A strict-correlation bound on the ground state of four electrons hopping on 9 sites of a square lattice

A finite lattice model has four spin-polarized electrons, at most one per site. The sites are A (2,0), B (2,1), C (3,1), D (1,2), E (2,2), F (3,2), G (0,3), H (1,3), J (1,4):

      A
      B C
    D E F
  G H
    J

The screened pair energy 200 exp(−r/5)/r is rounded to w = 164, 107, 67, 57, 40, 34, 27, 21 at squared distances r² = 1, 2, 4, 5, 8, 10, 13, 17. A uniform field, adding 49 per unit of the first coordinate, gives the rounded site energies v = A 98, B 98, C 147, D 49, E 98, F 147, G 0, H 49, J 49. With n_i counting the particles on site i, the Hamiltonian is Ĥ = T + Σ v_i n_i + W, where W is the total repulsion and T hops with amplitude −t = −15 along the bonds AB, BC, BE, CF, DE, DH, EF, GH, HJ. E₀ is its lowest eigenvalue.

Bounds are rounded outwards (lower ones down, upper ones up). Gaps come from the printed numbers.

The pair energies are
    B   C   D   E   F   G   H   J
A 164 107  57  67  57  27  34  21
B     164 107 164 107  40  57  34
C          57 107 164  27  40  27
D             164  67 107 164  67
E                 164  57 107  57
F                      34  57  40
G                         164 107
H                             164

Upper bounds. Without hopping, the best configuration (list of occupied sites) is AFGJ, with repulsion 57 + 27 + 21 + 34 + 40 + 107 = 286 and site energy 294, so E₀ ≤ 580. A trial vector from diagonalizing 126 states gives E₀ ≤ 550.350, with ⟨n⟩ = A 0.98, B 0.05, C 0.04, D 0.16, E 0.44, F 0.33, G 0.99, H 0.03, J 0.98. Gaps are relative to the 29.650 that hopping gains.

Lower bounds. For any potential u, Ĥ = (T + Σ (v_i + u_i) n_i) + (W − Σ u_i n_i). The first part describes free fermions, and is at least the sum of its lowest filled levels, which are rounded down here. The second is classical, and is at least its minimum over the 126 configurations.
1. Take u = 0. The filled levels sum to −4.953 + 30.013 + 46.544 + 69.215 = 140.819. The classical minimum is 286, at AFGJ. So E₀ ≥ 426.819 (gap 417%).
2. Take u = −v, which leaves bare hopping. The filled levels sum to −34.520 − 25.703 − 10.829 − 7.453 = −78.505. The classical minimum is 286 + 294 = 580, at AFGJ. So E₀ ≥ 501.495 (gap 165%).
3. Take the mean field of the trial occupations, Σ_{j≠i} w_ij ⟨n_j⟩, rounded and shifted: u = (0, 249, 160, 216, 156, 107, 75, 335, 65). The filled levels sum to 74.257 + 97.090 + 113.182 + 232.184 = 516.713. The classical minimum is 589 − 960 = −371, at BCDH. So E₀ ≥ 145.713 (gap 1365%).
4. Maximize over u, which is Kohn–Sham theory with the strictly correlated functional, and round: u = (31, 107, 26, 100, 50, 0, 77, 158, 71). The filled levels sum to 75.179 + 117.296 + 121.701 + 127.357 = 441.533. The classical minimum is 393 − 286 = 107, at ABGJ (tied with 10 others). So E₀ ≥ 548.533 (gap 6.1%).

Before u is rounded, mixtures of the free ground states and of the classical minima share one density, A 0.96, B 0.06, C 0.05, D 0.19, E 0.45, F 0.30, G 0.99, H 0.05, J 0.97 (uncertified; rounding makes them total 4.02). The determinant of the filled levels is itself a trial state, with energy at most 551.8. The gap of 1.817 has two sources: the trial vector lies 0.631 above step 4's sum of levels and 1.186 above its classical minimum. Eight of the vector's likeliest configurations are
configuration | repulsion W | Σu | W − Σu above its minimum | probability
AEGJ | 67 + 27 + 21 + 57 + 57 + 107 = 336 | 229 | 0 | 0.420
AFGJ | 57 + 27 + 21 + 34 + 40 + 107 = 286 | 179 | 0 | 0.310
ADGJ | 57 + 27 + 21 + 107 + 67 + 107 = 386 | 279 | 0 | 0.154
ACGJ | 107 + 27 + 21 + 27 + 27 + 107 = 316 | 205 | 4 | 0.040
ABGJ | 164 + 27 + 21 + 40 + 34 + 107 = 393 | 286 | 0 | 0.023
BFGJ | 107 + 40 + 34 + 34 + 40 + 107 = 362 | 255 | 0 | 0.010
AFGH | 57 + 27 + 34 + 34 + 57 + 164 = 373 | 266 | 0 | 0.0082
BEGJ | 164 + 40 + 34 + 57 + 57 + 107 = 459 | 305 | 47 | 0.0068

Changing the hopping, with u optimized anew and each gap relative to that hopping's gain:
t | E₀ ≥, with u = 0 | E₀ ≥, best u | E₀ ≤ | gap
3 | 432.8 | 576.141 | 576.209 | 1.8%
10 | 430.7 | 561.62 | 562.46 | 4.8%
15 | 426.8 | 548.533 | 550.350 | 6.1%
30 | 374.1 | 498.92 | 505.30 | 8.5%
100 | 66.0 | 195.36 | 218.90 | 6.5%
300 | −935.2 | −776.08 | −738.11 | 2.9%